The second gap of the optical superlattice 1.5 cos 4x + 1.5 cos 6x + 1.5 cos 8x

An atom on the infinite line has H = −d²/dx² + V with V = 1.5 cos 4x + 1.5 cos 6x + 1.5 cos 8x, of period π, in recoil units. Bound the gap between bands 2 and 3.

Bounds are rounded outwards (lower ones down, upper ones up). Percentages, and bounds on the gap for this V, come from the printed numbers.

V is even, so by Floquet theory gap n lies between the levels aₙ and bₙ that grow out of cos nx and sin nx. Here they are a₂ and b₂, of period π. Subdividing the period proves V ≥ v = −3.12, against −4.5 from the amplitudes alone.

a₂ is the second level among 1, cos 2x, cos 4x, …, where
V × 1 = 1.5 cos 4x + 1.5 cos 6x + 1.5 cos 8x
V cos 2x = 0.75 cos 2x + 0.75 cos 4x + 1.5 cos 6x + 0.75 cos 8x + 0.75 cos 10x
V cos 4x = 0.75 + 0.75 cos 2x + 0.75 cos 4x + 0.75 cos 8x + 0.75 cos 10x + 0.75 cos 12x
Twice the mean of f(H − E)g, for f and g up to cos 4x, is the matrix

  [−2E, 0, 1.5]
  [0, 4.75 − E, 0.75]
  [1.5, 0.75, 16.75 − E]

At E = 4.71 its pivots in Gaussian elimination (exact in sign) are −9.42, 0.0400 and −1.78. As two are negative, min–max gives a₂ < 4.71. On the omitted waves H − E ≥ q² + v − E, where q ≥ 6 is the wave number. So the Schur complement is at least the matrix minus Σ uuᵀ/(q² + v − E), with u each wave's column of couplings. For the lower bound take E = 4.61:

omitted | u | denominator
cos 6x | (1.5, 1.5, 0) | 36 − 3.12 − 4.61 = 28.27
cos 8x | (1.5, 0.75, 0.75) | 64 − 3.12 − 4.61 = 56.27
cos 10x | (0, 0.75, 0.75) | 100 − 3.12 − 4.61 = 92.27
cos 12x | (0, 0, 0.75) | 144 − 3.12 − 4.61 = 136.27

The entries that change are
(1, 1): −9.22 − 2.25/28.27 − 2.25/56.27 ≈ −9.33958
(1, 2): 0 − 2.25/28.27 − 1.125/56.27 ≈ −0.09958
(1, 3): 1.5 − 1.125/56.27 ≈ 1.48001
(2, 2): 0.14 − 2.25/28.27 − 0.5625/56.27 − 0.5625/92.27 ≈ 0.04432
(2, 3): 0.75 − 0.5625/56.27 − 0.5625/92.27 ≈ 0.73391
(3, 3): 12.14 − 0.5625/56.27 − 0.5625/92.27 − 0.5625/136.27 ≈ 12.11978

The pivots become −9.34, 0.0454 and 0.990. As only one is negative, a₂ ≥ 4.61.

b₂ is the lowest level among sin 2x, sin 4x, sin 6x, …, where
V sin 2x = −0.75 sin 2x − 0.75 sin 4x + 0.75 sin 8x + 0.75 sin 10x
V sin 4x = −0.75 sin 2x − 0.75 sin 4x + 0.75 sin 8x + 0.75 sin 10x + 0.75 sin 12x
V sin 6x = 0.75 sin 10x + 0.75 sin 12x + 0.75 sin 14x
Up to sin 6x the matrix is

  [3.25 − E, −0.75, 0]
  [−0.75, 15.25 − E, 0]
  [0, 0, 36 − E]

At E = 3.21 its pivots are 0.0400, −2.02 and 32.8. As one is negative, b₂ < 3.21. For the lower bound take E = 3.18:

omitted | u | denominator
sin 8x | (0.75, 0.75, 0) | 64 − 3.12 − 3.18 = 57.7
sin 10x | (0.75, 0.75, 0.75) | 100 − 3.12 − 3.18 = 93.7
sin 12x | (0, 0.75, 0.75) | 144 − 3.12 − 3.18 = 137.7
sin 14x | (0, 0, 0.75) | 196 − 3.12 − 3.18 = 189.7

The entries that change are
(1, 1): 0.07 − 0.5625/57.7 − 0.5625/93.7 ≈ 0.054248
(1, 2): −0.75 − 0.5625/57.7 − 0.5625/93.7 ≈ −0.765752
(1, 3): 0 − 0.5625/93.7 ≈ −0.006003
(2, 2): 12.07 − 0.5625/57.7 − 0.5625/93.7 − 0.5625/137.7 ≈ 12.050163
(2, 3): 0 − 0.5625/93.7 − 0.5625/137.7 ≈ −0.010088
(3, 3): 32.82 − 0.5625/93.7 − 0.5625/137.7 − 0.5625/189.7 ≈ 32.806947

The pivots become 0.0542, 1.24 and 32.8. As none is negative, b₂ ≥ 3.18.

So 1.4 ≤ a₂ − b₂ ≤ 1.53. With other numbers of waves in each sector:

waves | b₂ | a₂ | uncertainty/gap | time
2 | [3.185, 3.204] | [4.59, 4.76] | 13% | 3 ms
3 | [3.185, 3.204] | [4.613, 4.705] | 7.7% | 2 ms
4 | [3.1861, 3.1930] | [4.621, 4.635] | 1.5% | 2 ms
5 | [3.186346, 3.186360] | [4.6220, 4.6270] | 0.35% | 2 ms
6 | [3.1863467, 3.1863493] | [4.622219, 4.622290] | 0.0051% | 2 ms
7 | [3.1863467, 3.1863480] | [4.622221, 4.622235] | 0.0011% | 6 ms
8 | [3.18634680, 3.18634693] | [4.62222148, 4.62222227] | 6.4×10⁻⁵% | 6 ms

The gap therefore lies in [1.43587455, 1.43587547]. Against a₂ ≈ 4.62222, the upper bound from three waves, 4.70422, is 0.08200 too high and the lower one, 4.61361, is 0.00861 too low. Using the smallest denominator throughout would leave it 0.02882 too low. Aronszajn's projection of V − v on the same waves leaves it 0.00489 too low.

Perturbatively, a₂ − b₂ is about twice the amplitude for scattering from wave number −2 to 2. Keeping only forward steps:
−2 → 2: 0.75
Twice that is about 1.50, which is 1.04 times the true value.

Changing one amplitude:

amplitude of cos 8x | a₂ − b₂
−1.5 | [1.55, 1.56]
0 | [1.49, 1.50]
0.75 | [1.46, 1.47]
1.5 | [1.43, 1.44]
3 | [1.37, 1.38]
4.5 | [1.31, 1.32]